Is there a gap in a qubit chain with the moves 0010 ↔ 0100 and 1010 ↔ 1100?

Each site of an infinite chain has the states |0⟩, |1⟩, and H = Σhᵢ, where hᵢ acts on 4 consecutive sites as 3P₁ + 2P₂ + P₃, with orthogonal projectors on
P₁: 3|0010⟩ − 2|0100⟩
P₂: 3|1010⟩ − 2|1100⟩
P₃: |1000⟩
Bound Δ, the infimum of the positive spectrum over all finite defects and domain walls between zero-energy states.

All bounds are rounded outwards (lower ones down, upper ones up). The percentage width comes from the printed bounds.

The moves conserve the count N(1). Up to period 3, the repeating patterns on which no term acts are 0, 1 and 011.

Upper bounds. H maps a finite defect in such patterns only to other shapes and positions of it, and any positive level among these is at least Δ (z is the Bloch phase per step, tried at ±1). A search of hundreds of defects for low levels gave these examples:
- …111 00 111… and …111 010 111… form a closed class, which stays in place. On it 13H = [[8,−12], [−12,18]]. Here there is 1 zero mode, and the next level is 2.
- …000 1 000… only hops, in steps of 1. On it 13H = 52 − 18z − 18z⁻¹. At z = 1 this is 16/13.
- …111 000 111…, …111 0100 111…, …111 0010 111…, …111 01010 111… and …111 01100 111… form a closed class, which stays in place. On it 13H = [[21,−12,0,0,0], [−12,30,−18,0,0], [0,−18,35,−12,0], [0,0,−12,36,−12], [0,0,0,−12,8]]. Here the lowest level is at most 0.173496.

On 5 sites, h₁+h₂ splits the strings on which it acts into connected classes:
00010 00100 01000: [[27,−18,0], [−18,39,−18], [0,−18,25]]/13, characteristic polynomial 169x³ − 1183x² + 2055x − 729, eigenvalues 0.477, 2.00, 4.52
00101 01001: [[27,−18], [−18,12]]/13, eigenvalues 0, 3
01010 01100 (and 2 more with this spectrum): [[18,−12], [−12,8]]/13, eigenvalues 0, 2
10000 (and 1 more with this spectrum): 1
10010 10100 11000: [[27,−18,0], [−18,30,−12], [0,−12,21]]/13, characteristic polynomial 169x³ − 1014x² + 1539x − 486, eigenvalues 0.428, 1.77, 3.81

On 7 sites, h₁+h₂+h₃+h₄ has these lowest classes:
0000101 0001001 0010001 0100001: [[27,−18,0,0], [−18,39,−18,0], [0,−18,52,−18], [0,0,−18,25]]/13, characteristic polynomial 169x⁴ − 1859x³ + 6463x² − 7977x + 2916, eigenvalues 0.639, 1.43, 3.41, 5.51
the 9 strings connected to 0001010: eigenvalues 0.282, 0.755, 1.23, 1.76, …
0001011 0010011 0100011: [[27,−18,0], [−18,39,−18], [0,−18,25]]/13, characteristic polynomial 169x³ − 1183x² + 2055x − 729, eigenvalues 0.477, 2.00, 4.52
0010101 0011001 0100101 0101001 0110001: [[45,−12,−18,0,0], [−12,8,0,0,0], [−18,0,39,−18,0], [0,0,−18,30,−12], [0,0,0,−12,21]]/13, eigenvalues 0.194, 0.628, 1.81, 3.28, …
0101010 0101100 0110010 0110100 0111000 (and 2 more with this spectrum): [[36,−12,−12,0,0], [−12,8,0,0,0], [−12,0,35,−18,0], [0,0,−18,30,−12], [0,0,0,−12,21]]/13, eigenvalues 0.173, 0.585, 1.80, 3.05, …
the 9 strings connected to 1001010: eigenvalues 0.274, 0.752, 1.17, 1.75, …
1001011 1010011 1100011: [[27,−18,0], [−18,30,−12], [0,−12,21]]/13, characteristic polynomial 169x³ − 1014x² + 1539x − 486, eigenvalues 0.428, 1.77, 3.81

Lower bounds. Let εₘ be the least nonzero level of m consecutive terms with open ends. Terms more than 3 apart commute, so their products are ≥ 0, and ‖h‖ ≤ 3. Squaring the block and adding its translates, as Knabe did, then gives Δ ≥ (mεₘ − 3² × 3)/(m − 3), which no length below makes positive. More flexibly, a semidefinite program makes Σᵢⱼhᵢhⱼ/(m − |i − j|) − γΣhᵢ/m + Y⊗1 − 1⊗Y ≥ 0 on the block, where Y acts on the excited states of m − 1 terms, within each class of strings that they connect. Over all translates Y cancels and only distant products are missing, so H² ≥ γH and Δ ≥ γ.
m | largest matrix | εₘ ≥ | in the class of | unknowns in Y | γ | seconds
4 | 9 | 0.1734 | 0101010 | 71 | fails (≈ −1.5) | 0.07
5 | 14 | 0.1734 | 01010101 | 229 | 0.173495 | 0.4
6 | 28 | 0.1734 | 001101010 | – | not run | 0.05
7 | 48 | 0.1734 | 0001101010 | – | not run | 0.1
8 | 90 | 0.1734 | 00001101010 | – | not run | 0.2
9 | 165 | 0.1734 | 000001101010 | – | not run | 0.3

What mattered at m = 5. Each version of that inequality is limited by a worst block state (uncertified), whose products at distance 0, 1, … add up to about the best γ, in units of its energy. With Y = 0 it has 41, 5, 54, ≈0, ≈0% of its energy on successive terms, whereas Y forces equal shares.
version | % of its energy in the leading parts of h | products by distance | γ
Y = 0 | P₁: 60, P₂: 39, P₃: 1 | 2.590, −0.333, −3.385, ≈0, ≈0 | none
no products beyond distance 3 | P₁: 49, P₂: 47, P₃: 4 | 2.460, −0.558, −1.868, 0.128 | 0.162
full | P₂: 69, P₁: 16, P₃: 15 | 2.003, −0.622, −1.207, ≈0, ≈0 | 0.173495

So 0.173495 ≤ Δ ≤ 0.173496, a width of under 0.001% of the upper bound.